The one-dimensional soft-Coulomb model of [Li–He]⁺

Four electrons on a continuous line repel by w(r) = 1/√(r² + 1), in atomic units. Fixed nuclei of charges 3 and 2 at x = −1.25 and 1.25 attract each with v(x) = −3/√((x + 1.25)² + 1) − 2/√((x − 1.25)² + 1). E is the lowest singlet. Nuclear repulsion is not included.

Bounds, including those on v and orbital energies, are rounded outwards (lower ones down, upper ones up). Gaps come from the printed numbers.

Cutting the line at ±9 with Neumann conditions can only lower E, and v ≥ −0.579 outside. With one, two, three or four electrons out there, their repulsion dropped and the rest bounded as below, the energy is at least −7.288 − 0.579 = −7.867, −5.680 − 2 × 0.579 = −6.838, −3.193 − 3 × 0.579 = −4.930 or −4 × 0.579 = −2.316. So a lower bound for |x| < 9 holds on the whole line, up to −7.867.

At the nuclei, v(−1.25) = −3 − 2/√7.25 = −3.743 and v(1.25) = −3/√7.25 − 2 = −3.114. Inside the cuts, orbitals 1 to 4 have energies of at least −3.193, −2.595, −1.927, −1.414. Dropping w gives E ≥ −2 × 3.193 − 2 × 2.595 = −11.576.

A preliminary trial state gives E ≤ −8.3. Bazley's inequality w ≥ P[P(w + c)⁻¹P]⁻¹P − c holds for any projection P and shift c > 0. If P keeps the orbital products with energy under the cutoff −8.3 + 6c, all others stay at or above −8.3, and a finite matrix gives the bound. Projected singly, the pairs in the orbitals (1,1,2,2), even or odd under exchange, would trade means for harmonic means:
pair | number | ⟨w⟩ | 1/⟨1/(w + 0.1)⟩ − 0.1
(1,1) even | 1 | 0.744 | 0.684
(1,2) odd | 3 | 0.572 − 0.107 ≈ 0.465 | 0.427
(1,2) even | 1 | 0.572 + 0.107 ≈ 0.679 | 0.599
(2,2) even | 1 | 0.626 | 0.518
First order is about −11.576 + 0.744 + 3 × 0.465 + 0.679 + 0.626 ≈ −8.132. The cutoff −7.7 keeps 87 singlets and gives −8.323. The best trial state's main configurations in the first eight orbitals have these uncertified weights.
orbitals | energy | in that matrix's lowest state | in the best trial state
(1,1,2,2) | −2 × 3.193 − 2 × 2.595 = −11.576 | 0.8464 | 0.8425
(1,1,2,4) | −2 × 3.193 − 2.595 − 1.414 = −10.395 | 0.0741 | 0.0763
(1,2,2,3) | −3.193 − 2 × 2.595 − 1.927 = −10.310 | 0.0519 | 0.0523
(1,1,2,3) | −2 × 3.193 − 2.595 − 1.927 = −10.908 | 0.0191 | 0.0191
(1,1,3,3) | −2 × 3.193 − 2 × 1.927 = −10.240 | 0.0041 | 0.0044
(1,2,3,3) | −3.193 − 2.595 − 2 × 1.927 = −9.642 | 0.0008 | 0.0009
(1,2,2,4) | −3.193 − 2 × 2.595 − 1.414 = −9.797 | 0.0007 | 0.0009
all others | – | 0.0029 | 0.0036

Rayleigh–Ritz with walls at ±9 gives upper bounds, and gaps are relative to w's effect, 3.27.
c | cutoff | Neumann states | lower | upper | gap | time
0.1 | −7.7 | 87 | −8.323 | −8.308 | 0.46% | 60 ms
0.3 | −6.5 | 247 | −8.3147 | −8.3098 | 0.15% | 0.13 s
0.7 | −4.1 | 1144 | −8.3115 | −8.3104 | 0.034% | 0.83 s
So −8.3115 ≤ E ≤ −8.3104. Removing electrons in turn (the least spin is lowest, by Lieb–Mattis) leaves [Li–He]²⁺ in [−7.28663, −7.28608], costing 1.02377 to 1.02542, then [Li–He]³⁺ in [−5.67996, −5.67995], costing 1.60612 to 1.60668, then [Li–He]⁴⁺ in [−3.19277, −3.19276], costing 2.48718 to 2.48720.

Moving the two nuclei gives:
distance | nuclear repulsion | that plus E
1.5 | 6w(1.5) = 3.3282 | [−5.6625, −5.6596]
2 | 6w(2) = 2.6833 | [−5.9547, −5.9522]
2.5 | 6w(2.5) = 2.22834 | [−6.0832, −6.0820]
3 | 6w(3) = 1.8974 | [−6.1373, −6.1326]
4 | 6w(4) = 1.4552 | [−6.1573, −6.1526]
The total falls at each step outwards.